Adding strictly correlated electrons to 6 sites of a square lattice

A finite lattice model has any number of electrons, at most one per site. The sites are A (0,0), B (0,1), C (1,1), D (2,1), E (0,2), F (1,2):

  A
  B C D
  E F

The Coulomb pair energy 60/r is rounded to w = 60, 42, 30, 27 at squared distances r² = 1, 2, 4, 5. For 0 ≤ x ≤ 0.9 the mean occupations are ρ = A 0.7, B 0.1 + x, C 0.5, D x, E 0.4, F 0.5. A plan is a mixture of configurations (lists of occupied sites) with these means, and V(x) is the least mean repulsion of any plan.

The pair energies are
   B  C  D  E  F
A 60 42 27 30 27
B    60 30 60 42
C       60 42 60
D          27 42
E             60

Lower bounds. For a potential u on the sites, let c be the least of repulsion minus summed u over the 64 configurations. Averaging over a plan gives V(x) ≥ c + Σ u_i ρ_i(x), a line of slope u_B + u_D. Each u below is optimal at the stated x, and a configuration that attains c is in brackets.
1. At x = 0, u = (72, 87, 99, 69, 72, 84) has c = 114 − 243 = −129 (ACE) and Σuρ = 179.4 + 156x, so V ≥ 50.4 + 156x.
2. At x = 0.9, u = (132, 183, 177, 117, 132, 126) has c = 279 − 609 = −330 (ABCD) and Σuρ = 315 + 300x, so V ≥ −15 + 300x.
3. Lines 1 and 2 cross at x ≈ 0.45, where u = (114, 144, 144, 99, 96, 111) has c = 162 − 402 = −240 (ABC) and Σuρ = 260.1 + 243x, so V ≥ 20.1 + 243x.
4. Lines 1 and 3 cross at x ≈ 0.35, where u = (87, 105, 102, 72, 72, 84) has c = 117 − 264 = −147 (ABD) and Σuρ = 193.2 + 177x, so V ≥ 46.2 + 177x.
5. Lines 2 and 3 cross at x ≈ 0.62, where u = (114, 162, 159, 114, 126, 123) has c = 228 − 513 = −285 (ABDF) and Σuρ = 287.4 + 276x, so V ≥ 2.4 + 276x.
6. Lines 3 and 4 cross at x ≈ 0.40, where u = (90, 108, 108, 75, 72, 87) has c = 117 − 273 = −156 (ABD) and Σuρ = 200.1 + 183x, so V ≥ 44.1 + 183x.
7. Lines 3 and 5 cross at x ≈ 0.54, where u = (114, 162, 147, 102, 114, 111) has c = 162 − 423 = −261 (ABC) and Σuρ = 270.6 + 264x, so V ≥ 9.6 + 264x.
8. Lines 2 and 5 cross at x ≈ 0.73, where u = (126, 174, 168, 114, 126, 120) has c = 162 − 468 = −306 (ABC) and Σuρ = 300 + 288x, so V ≥ −6 + 288x.
9. Lines 2 and 8 cross at x = 0.75, where u = (129, 180, 174, 117, 129, 123) has c = 279 − 600 = −321 (ABCD) and Σuρ = 308.4 + 297x, so V ≥ −12.6 + 297x.

Upper bounds. At both ends, and wherever the highest line changes, a plan attains it:
x = 0: 0.4 AF + 0.2 ACE + 0.2 CE + 0.1 AC + 0.1 BF costs 0.4·27 + 0.2·114 + 0.2·42 + 0.1·42 + 0.1·42 = 50.4.
Lines 1 and 4, x = 4.2/21 = 0.2: 0.4 ACE + 0.3 BF + 0.2 ADF + 0.1 AC costs 0.4·114 + 0.3·42 + 0.2·96 + 0.1·42 = 81.6.
Lines 4 and 6, x = 2.1/6 = 0.35: 0.4 ACE + 0.2 BDF + 0.15 ABF + 0.15 ADF + 0.1 BC costs 0.4·114 + 0.2·114 + 0.15·129 + 0.15·96 + 0.1·60 = 108.15.
Lines 6 and 3, x = 24/60 = 0.4: 0.4 ACE + 0.3 BDF + 0.1 ABD + 0.1 ABF + 0.1 ACF costs 0.4·114 + 0.3·114 + 0.1·117 + 0.1·129 + 0.1·129 = 117.3.
Lines 3 and 7, x = 10.5/21 = 0.5: 0.4 ACE + 0.3 BDF + 0.2 ABDF + 0.1 ABC costs 0.4·114 + 0.3·114 + 0.2·228 + 0.1·162 = 141.6.
Lines 7 and 5, x = 7.2/12 = 0.6: 0.4 ABDF + 0.3 ACE + 0.1 BCD + 0.1 BCE + 0.1 BDF costs 0.4·228 + 0.3·114 + 0.1·150 + 0.1·162 + 0.1·114 = 168.
Lines 5 and 8, x = 8.4/12 = 0.7: 0.5 ABDF + 0.2 BCE + 0.1 ACDE + 0.1 ACE + 0.1 BCD costs 0.5·228 + 0.2·162 + 0.1·228 + 0.1·114 + 0.1·150 = 195.6.
Lines 8 and 9, x = 6.6/9 = 11/15: 0.5 ABDF + 7/30 BCE + 1/6 ACDE + 1/15 BCD + 1/30 ABC costs 0.5·228 + (7/30)·162 + (1/6)·228 + (1/15)·150 + (1/30)·162 = 205.2.
Lines 9 and 2, x = 2.4/3 = 0.8: 0.5 ABDF + 0.2 BCE + 0.1 ABCD + 0.1 ACDE + 0.1 BCDE costs 0.5·228 + 0.2·162 + 0.1·279 + 0.1·228 + 0.1·279 = 225.
x = 0.9: 0.5 ABDF + 0.3 BCDE + 0.1 ABCD + 0.1 ABCE costs 0.5·228 + 0.3·279 + 0.1·279 + 0.1·294 = 255.
Mixing neighbouring plans attains it in between, so V is exact throughout. Its greatest sag below its end-to-end chord is 24.03, and relative to that the largest gap was 38% with 2 lines, 13% with 3, 11% with 4, 3.2% with 5 or 6, 1.2% with 7 and 0.62% with 8.

At a kink two potentials are optimal, so their difference stops a combination of counts n from fluctuating:
x | slope | in every optimal plan
0.2 | 156 → 177 | 6n(B) + 5n(A) + n(CD) = 6, and also n(AB) = 1
0.35 | 177 → 183 | 2n(C) + n(ABDF) = 3
0.4 | 183 → 243 | 3n(BC) + 2n(ADEF) = 7
0.5 | 243 → 264 | 6n(BE) + n(CD) = 7
0.6 | 264 → 276 | n(CDEF) = 2
0.7 | 276 → 288 | 4n(AB) + 3n(C) − n(F) = 7, and also n(ABC) = 2
11/15 | 288 → 297 | 2n(BC) + n(ADEF) = 5
0.8 | 297 → 300 | n(ABCEF) = 3
For any bias b between 183 and 243, V(x) − bx is least at x = 0.4. Of the slope's overall rise of 144, the kink where the total number is sharp carries 60 at x = 0.4 (three electrons).